Sharing out the kinetic energy in He₂H₆⁹⁺ as a piece of the diamond lattice

Nuclei 1–8, of charges 1, 1, 1, 1, 2, 2, 1, 1, are fixed at (0,0,2), (0,2,4), (1,1,3), (2,2,2), (3,1,1), (3,3,3), (4,2,0) and (4,4,2), in units of 0.6/√3. An electron in ℝ³, at distances r₁, …, r₈ from them, has H = −½Δ − 1/r₁ − 1/r₂ − 1/r₃ − 1/r₄ − 2/r₅ − 2/r₆ − 1/r₇ − 1/r₈ in atomic units. How well do fragments of fewer than 8 nuclei bound its ground energy E from below?

Bounds are rounded outwards (lower ones down, upper ones up). Gaps, and the percentages of them closed, come from the printed bounds.

The point group Cs makes the sites within {1,2}, {5,6} and {7,8} equivalent. The distances are
site | to 1 | to 2 | to 3 | to 4 | to 5 | to 6 | to 7 | to 8
1 | 0 | 0.980 | 0.6 | 0.980 | 1.15 | 1.51 | 1.70 | 1.96
3 | 0.6 | 0.6 | 0 | 0.6 | 0.980 | 0.980 | 1.51 | 1.51
4 | 0.980 | 0.980 | 0.6 | 0 | 0.6 | 0.6 | 0.980 | 0.980
5 | 1.15 | 1.51 | 0.980 | 0.6 | 0 | 0.980 | 0.6 | 1.15
7 | 1.70 | 1.96 | 1.51 | 0.980 | 0.6 | 1.15 | 0 | 0.980

If H is an average of Hamiltonians with charges on fewer sites, E is at least the average of their ground energies, since H's ground state is a trial state for each of these fragments. If each fragment's weight is shared among its images under Cs, it's enough to match the total charges 2 on {1,2}, 1 on {3}, 1 on {4}, 4 on {5,6} and 2 on {7,8}. Single atoms do best with charge 10 each and the weights 1/5, 1/10, 1/10, 2/5 and 1/5, which gives E ≥ −50. For more sites, a search with linear programs picks weights, and charges in steps of 0.5. Beyond pairs it skips some sets of sites, favouring the most spread out. Pairs are certified in spheroidal coordinates, larger fragments by Birman–Schwinger.

With nearest-neighbour pairs:
−½Δ − 6/r₁ − 3/r₃ (sites 0.6 apart) ≥ −23.16, weight 1/3
−½Δ − 4.5/r₄ − 6/r₅ (sites 0.6 apart) ≥ −26.03, weight 2/9
−½Δ − 6/r₅ − 4.5/r₇ (sites 0.6 apart) ≥ −26.03, weight 4/9
The charges add up: (1/3)(6) = 2 on {1,2}; (1/3)(3) = 1 on {3}; (2/9)(4.5) = 1 on {4}; (2/9)(6) + (4/9)(6) = 4 on {5,6}; (4/9)(4.5) = 2 on {7,8}. So E ≥ −(1/3)(23.16) − (2/9)(26.03) − (4/9)(26.03) ≥ −25.08.

With all pairs:
−½Δ − 5/r₁ − 5/r₆ (sites 1.51 apart) ≥ −15.91, weight 2/5
−½Δ − 5/r₃ − 5/r₇ (sites 1.51 apart) ≥ −15.91, weight 1/5
−½Δ − 5/r₄ − 5/r₇ (sites 0.980 apart) ≥ −18.26, weight 1/5
−½Δ − 5/r₅ − 5/r₆ (sites 0.980 apart) ≥ −18.26, weight 1/5
The charges add up: (2/5)(5) = 2 on {1,2}; (1/5)(5) = 1 on {3}; (1/5)(5) = 1 on {4}; (2/5)(5) + (1/5)(10) = 4 on {5,6}; (1/5)(5) + (1/5)(5) = 2 on {7,8}. So E ≥ −(2/5)(15.91) − (1/5)(15.91) − (1/5)(18.26) − (1/5)(18.26) ≥ −16.85.

With triples:
−½Δ − 3.5/r₁ − 3/r₄ − 3.5/r₈ (sites 0.980, 1.96, 0.980 apart) ≥ −12.22, weight 1/6
−½Δ − 3.5/r₁ − 3/r₅ − 3.5/r₆ (sites 1.15, 1.51, 0.980 apart) ≥ −12.35, weight 17/42
−½Δ − 3.5/r₃ − 3.5/r₅ − 3.5/r₆ (sites 0.980, 0.980, 0.980 apart) ≥ −14.87, weight 8/63
−½Δ − 3.5/r₃ − 3/r₅ − 3.5/r₈ (sites 0.980, 1.51, 1.15 apart) ≥ −12.35, weight 19/126
−½Δ − 3.5/r₃ − 3.5/r₅ − 4/r₈ ≥ −14.13, weight 1/126
−½Δ − 3.5/r₄ − 3/r₇ − 3/r₈ (sites 0.980, 0.980, 0.980 apart) ≥ −13.15, weight 1/7
The charges add up: (1/6)(3.5) + (17/42)(3.5) = 2 on {1,2}; (8/63)(3.5) + (19/126)(3.5) + (1/126)(3.5) = 1 on {3}; (1/6)(3) + (1/7)(3.5) = 1 on {4}; (17/42)(6.5) + (8/63)(7) + (19/126)(3) + (1/126)(3.5) = 4 on {5,6}; (1/6)(3.5) + (19/126)(3.5) + (1/126)(4) + (1/7)(6) = 2 on {7,8}. So E ≥ −(1/6)(12.22) − (17/42)(12.35) − (8/63)(14.87) − (19/126)(12.35) − (1/126)(14.13) − (1/7)(13.15) ≥ −12.78.

With quadruples:
−½Δ − 2.5/r₁ − 1.5/r₄ − 2/r₆ − 2.5/r₇ (sites 0.980, 1.51, 1.70, 0.6, 0.980, 1.15 apart) ≥ −9.24, weight 38/357
−½Δ − 3/r₁ − 2/r₄ − 2.5/r₆ − 3/r₇ ≥ −12.35, weight 50/119
−½Δ − 3/r₁ − 2/r₅ − 3/r₆ − 2/r₇ (sites 1.15, 1.51, 1.70, 0.980, 0.6, 1.15 apart) ≥ −11.36, weight 1/119
−½Δ − 2.5/r₁ − 2.5/r₅ − 2/r₆ − 2/r₈ (sites 1.15, 1.51, 1.96, 0.980, 1.15, 0.6 apart) ≥ −10.00, weight 64/357
−½Δ − 3.5/r₃ − 3.5/r₅ − 3.5/r₆ (sites 0.980, 0.980, 0.980 apart) ≥ −14.87, weight 92/357
−½Δ − 3.5/r₃ − 3/r₅ − 3.5/r₈ (sites 0.980, 1.51, 1.15 apart) ≥ −12.35, weight 10/357
The charges add up: (38/357)(2.5) + (50/119)(3) + (1/119)(3) + (64/357)(2.5) = 2 on {1,2}; (92/357)(3.5) + (10/357)(3.5) = 1 on {3}; (38/357)(1.5) + (50/119)(2) = 1 on {4}; (38/357)(2) + (50/119)(2.5) + (1/119)(5) + (64/357)(4.5) + (92/357)(7) + (10/357)(3) = 4 on {5,6}; (38/357)(2.5) + (50/119)(3) + (1/119)(2) + (64/357)(2) + (10/357)(3.5) = 2 on {7,8}. So E ≥ −(38/357)(9.24) − (50/119)(12.35) − (1/119)(11.36) − (64/357)(10.00) − (92/357)(14.87) − (10/357)(12.35) ≥ −12.24.

All 8 nuclei together, with 9 Sturmian shells each, give −11.594 ≤ E ≤ −11.567 in 2.8 s. Gaps are measured from −11.567.
fragments | site sets tried | lower | gap/(−E) | previous gap closed | added time
atoms | 5 | −50 | 332% | – | –
nearest-neighbour pairs | 4 | −25.08 | 117% | 65% | 0.3 s
all pairs | 16 | −16.85 | 46% | 61% | 0.3 s
triples | 15 | −12.78 | 10% | 77% | 11 s
quadruples | 12 | −12.24 | 5.8% | 45% | 26 s

By weight, the chosen pairs are 1.30 apart, against 1.11 over all 28 pairs. Searching again without one pair and its equivalents takes −16.85 to −17.16 for {1,6}, −17.12 for {3,7}, −17.12 for {4,7} and −17.12 for {5,6}. The pair bound lets each fragment choose its own state, with these uncertified moments:
state | ⟨−½Δ⟩ | ⟨1/r⟩ at 1,2 | ⟨1/r⟩ at 3 | ⟨1/r⟩ at 4 | ⟨1/r⟩ at 5,6 | ⟨1/r⟩ at 7,8
{1,6}, charges 5, 5 | 12.1 | 2.80 | – | – | 2.80 | –
{3,7}, charges 5, 5 | 12.1 | – | 2.80 | – | – | 2.80
{4,7}, charges 5, 5 | 11.0 | – | – | 2.93 | – | 2.93
{5,6}, charges 5, 5 | 11.0 | – | – | – | 2.93 | –
all 8 | 3.2 | 0.901 | 1.33 | 2.11 | 1.79 | 1.18
On average they pay 11.7 of kinetic energy for 28.6 of attraction, where the real state pays 3.2 for 14.8.

The nuclei repel by at least 45.75, so the −25.08 from nearest-neighbour pairs, unlike the atoms' bound, puts this geometry above −2, the energy of He⁺ and 7 distant bare nuclei.